Is there a bond in the 6hφu state of He₂³⁺?

An electron in ℝ³ has H = −½Δ − 2/r_A − 2/r_B in atomic units, with A and B fixed R apart. In ξ = (r_A+r_B)/R and η = (r_B−r_A)/R, the level that becomes 6h in the united atom, 6hφu, has axial angular momentum m = 3, no node in ξ and 2 nodes in η. With its energy E(R), does W = E + 4/R have a well, or dip under its limit at infinite R?

Bounds are rounded outwards (lower ones down, upper ones up), with distances after "good to" rounded up. The percentage and the limit on t come from the printed numbers, and are rounded down.

At large R, 6hφu becomes the symmetric pair of n = 5 parabolic states with n₁ = 0, n₂ = 1, at −2/25. There W ≈ −2/25 + 2/R − 15/(2R²) + 225/(2R³) (uncertified), which repels at long range through the charges 2 and 1 of the fragments.

With E = −2p²/R², 2r_Ar_B(H−E) is the sum of X = −∂(ξ²−1)∂ + 9/(ξ²−1) + p²(ξ²−1) − 4Rξ on ξ > 1 and Y = −∂(1−η²)∂ + 9/(1−η²) + p²(1−η²) on |η| < 1. X's lowest eigenvalue α and Y's third β grow with p and cancel at the level, so 6hφu lies above a trial energy exactly when α + β > 0 there. On Laguerre and Legendre series, X and Y are diagonal plus a sum of squares. Dropping the squares beyond a cut gives exact floors under α and β, and zeroing the coefficients beyond it gives ceilings. At R = 35, cuts at N Laguerre and L Legendre terms of the right parity give:
N | L | W ≥ | W ≤ | above −2/25?
2 | 3 | −0.0441 | −0.0279 | yes
2 | 4 | −0.0432 | −0.0300 | yes
3 | 5 | −0.0309 | −0.0305 | yes

By the virial theorem the product RE falls as R grows, with slope −⟨−½Δ⟩. So a floor under E at R keeps W ≥ −2/25 inwards as far as (RE + 4)/(−2/25). From R = 200:
E(200) ≥ −0.0902, so RW ≥ 200×(−0.0902) + 4 = −14.04, good to 176.
E(176) ≥ −0.0916, so RW ≥ 176×(−0.0916) + 4 = −12.1216, good to 152.
E(152) ≥ −0.0935, so RW ≥ 152×(−0.0935) + 4 = −10.212, good to 128.
E(128) ≥ −0.0961, so RW ≥ 128×(−0.0961) + 4 = −8.3008, good to 104.
E(104) ≥ −0.0999, so RW ≥ 104×(−0.0999) + 4 = −6.3896, good to 80.
E(80) ≥ −0.107, so RW ≥ 80×(−0.107) + 4 = −4.56, good to 57.
E(57) ≥ −0.118, so RW ≥ 57×(−0.118) + 4 = −2.726, good to 35.
E(35) ≥ −0.145, so RW ≥ 35×(−0.145) + 4 = −1.075, good to 14.
E(14) ≥ −0.209, so RW ≥ 14×(−0.209) + 4 = 1.074, which isn't negative.
These 9 steps (60 ms) prove W ≥ −2/25 for all R ≤ 200. They exclude neither a well above −2/25 nor one beyond 200. The 2/R alone would allow steps of 2/(2/25) ≈ 25; the first is 24, and the shortest but the last 21.

At R = 35, E ≤ −0.14483 lies at least 0.0648 under −2/25, which is at least 56.7% of the repulsion 4/35. Multiplying both charges by t and dividing R by t multiplies E by t² and the repulsion by t³, so 6hφu would dip under its limit for t < 0.567.